Lower bounds from spin-reflection positivity for a C₁₂H₁₂ hydrocarbon with one hexagon in the Hubbard model

The molecule is C₁₂H₁₂, with the SMILES C=CC=Cc1cccc(C=C)c1. Its 12 carbons, numbered in that order, have one π orbital each, and the 12 bonds are 1–2–…–11, 5–12 and 9–12. The Hamiltonian is H = −t Σ hᵢⱼ + U Σ nᵢ↑nᵢ↓, where hᵢⱼ = Σσ (c†ᵢσ cⱼσ + h.c.) hops along a bond. Here t = 1 and U = 3, so energies are in units of t.

E(M) is the lowest energy of this finite lattice model with 12 π electrons and Sᶻ = M, that is, with total spin at least M. We certify these energies and the spin gap.

Bounds are rounded outwards (lower ones down, upper ones up), unless marked ≈. Differences and percentages come from the printed numbers, and errors marked < are rounded up.

Atoms 1, 3, 5, 7, 9 and 11 form one sublattice, against six in the other, and we start from half the difference, M = 0. Exchange particles and holes for the down spins, with a sign on one sublattice. A state becomes a 924×924 matrix W, indexed by the occupations a of six up electrons and b of six down holes. H acts as L(W) = TW + WT + D∘W, where T is the spinless hopping, ∘ multiplies entries, and D(a, b) = 18 − 3a·b. The cross term is minus a Gram matrix.

Replacing a Hermitian W by |W| can't raise that term and changes no other, so some lowest state has W₀ ⪰ 0 (Lieb). If W ≻ 0 and L(W) ⪰ eW, then E(0) tr(W₀W) = tr(W₀L(W)) ≥ e tr(W₀W). This matrix form of Barta's bound needs only 924×924 factorizations for 853,776 amplitudes. The Hückel levels are ±2.2318, ±1.7441, ±1.4142, ±1.1375, ±0.6804 and ±0.4695. W = 1 has L(W) = 2T, so the lowest six give e ≈ 2×(−7.6775) = −15.3550. The best determinant found gives −7.09034 and a converged Lanczos vector −8.46168. Errors below are measured from the latter, as shares of the correlation energy between the two, 1.37134.

The matrix exp(−βT) is a projected spin-density-wave state, and multiplying its entries by exp(−gD), a Gutzwiller factor, keeps it positive. With tr W² = 1 and δ = 10⁻⁷ added to the diagonal, the largest e and the Rayleigh quotient bracket E(0) (a dash is below −100):

β | g = 0 | g = 0.05 | g = 0.1 | g = 0.2 | g = 0.3
0.3 | [−10.7, −5.6] | [−11.2, −5.1] | [−11.6, −4.6] | [−12.4, −3.6] | [−13.0, −2.8]
0.5 | [−11.8, −7.0] | [−9.7, −6.7] | [−10.2, −6.4] | [−11.1, −5.4] | [−11.9, −4.3]
0.7 | [−42, −7.4] | [−14.0, −7.49] | [−9.26, −7.3] | [−10.2, −6.6] | [−11.1, −5.5]
1.5 | [–, −6.9] | [−52, −7.67] | [−23, −8.10] | [−10.1, −8.21] | [−10.3, −7.52]
3 | [–, −6.4] | [−71, −7.3] | [−36, −7.89] | [−22, −8.29] | [−16.8, −7.84]
10 | [–, −6.3] | [–, −7.2] | [–, −7.81] | [–, −8.24] | [–, −7.83]

The best lower bound here, at β = 0.7 and g = 0.1, errs by 58%, and the best upper bound, at β = 3 and g = 0.2, by 13%. The latter state's own lower bound is worse than that of W = 1. Lanczos vectors grown from W = 1 needn't be positive, so δ is tuned for their lower bounds.

steps | least eigenvalue of W | δ | E(0) ≥ | error | E(0) ≤ | error
4 | −0.03 | 0.1 | −11.52 | 223% | −6.665 | 131%
8 | −0.01 | 0.1 | −10.23 | 129% | −8.162 | 22%
12 | −0.005 | 0.1 | −11.69 | 235% | −8.441 | 1.5%
16 | −4×10⁻⁴ | 0.003 | −10.16 | 124% | −8.46085 | 0.061%
24 | −6×10⁻⁶ | 10⁻⁴ | −8.87 | 30% | −8.46168 | <0.0008%

After 79 Lanczos steps, W's eigenvalues begin 0.781, 0.308, 0.263, 0.215 and 0.184, and 14 of the 924 are below 10⁻⁷. With δ = 10⁻⁹ it proves −8.46169 ≤ E(0) ≤ −8.46168, in 9.6 s. Other sectors go the same way.

M | size of W | free electrons | E(M) ≥ | E(M) ≤ | E(M) − E(M − 1)
0 | 924 | −15.3550 | −8.4617 | −8.4616 | –
1 | 792 | −14.4160 | −7.9252 | −7.9251 | [0.5364, 0.5366]
2 | 495 | −13.0552 | −7.1795 | −7.1794 | [0.7456, 0.7458]
3 | 220 | −10.7802 | −5.8887 | −5.8886 | [1.2907, 1.2909]
4 | 66 | −7.9518 | −4.2950 | −4.2949 | [1.5936, 1.5938]
5 | 12 | −4.4636 | −2.3769 | −2.3768 | [1.9180, 1.9182]
6 | 1 | 0.0000 | 0.0000 | 0.0000 | [2.3768, 2.3769]

So the ground state is a singlet, and the lowest state of higher spin is 0.5364 to 0.5366 above it, against 0.9390 for free electrons.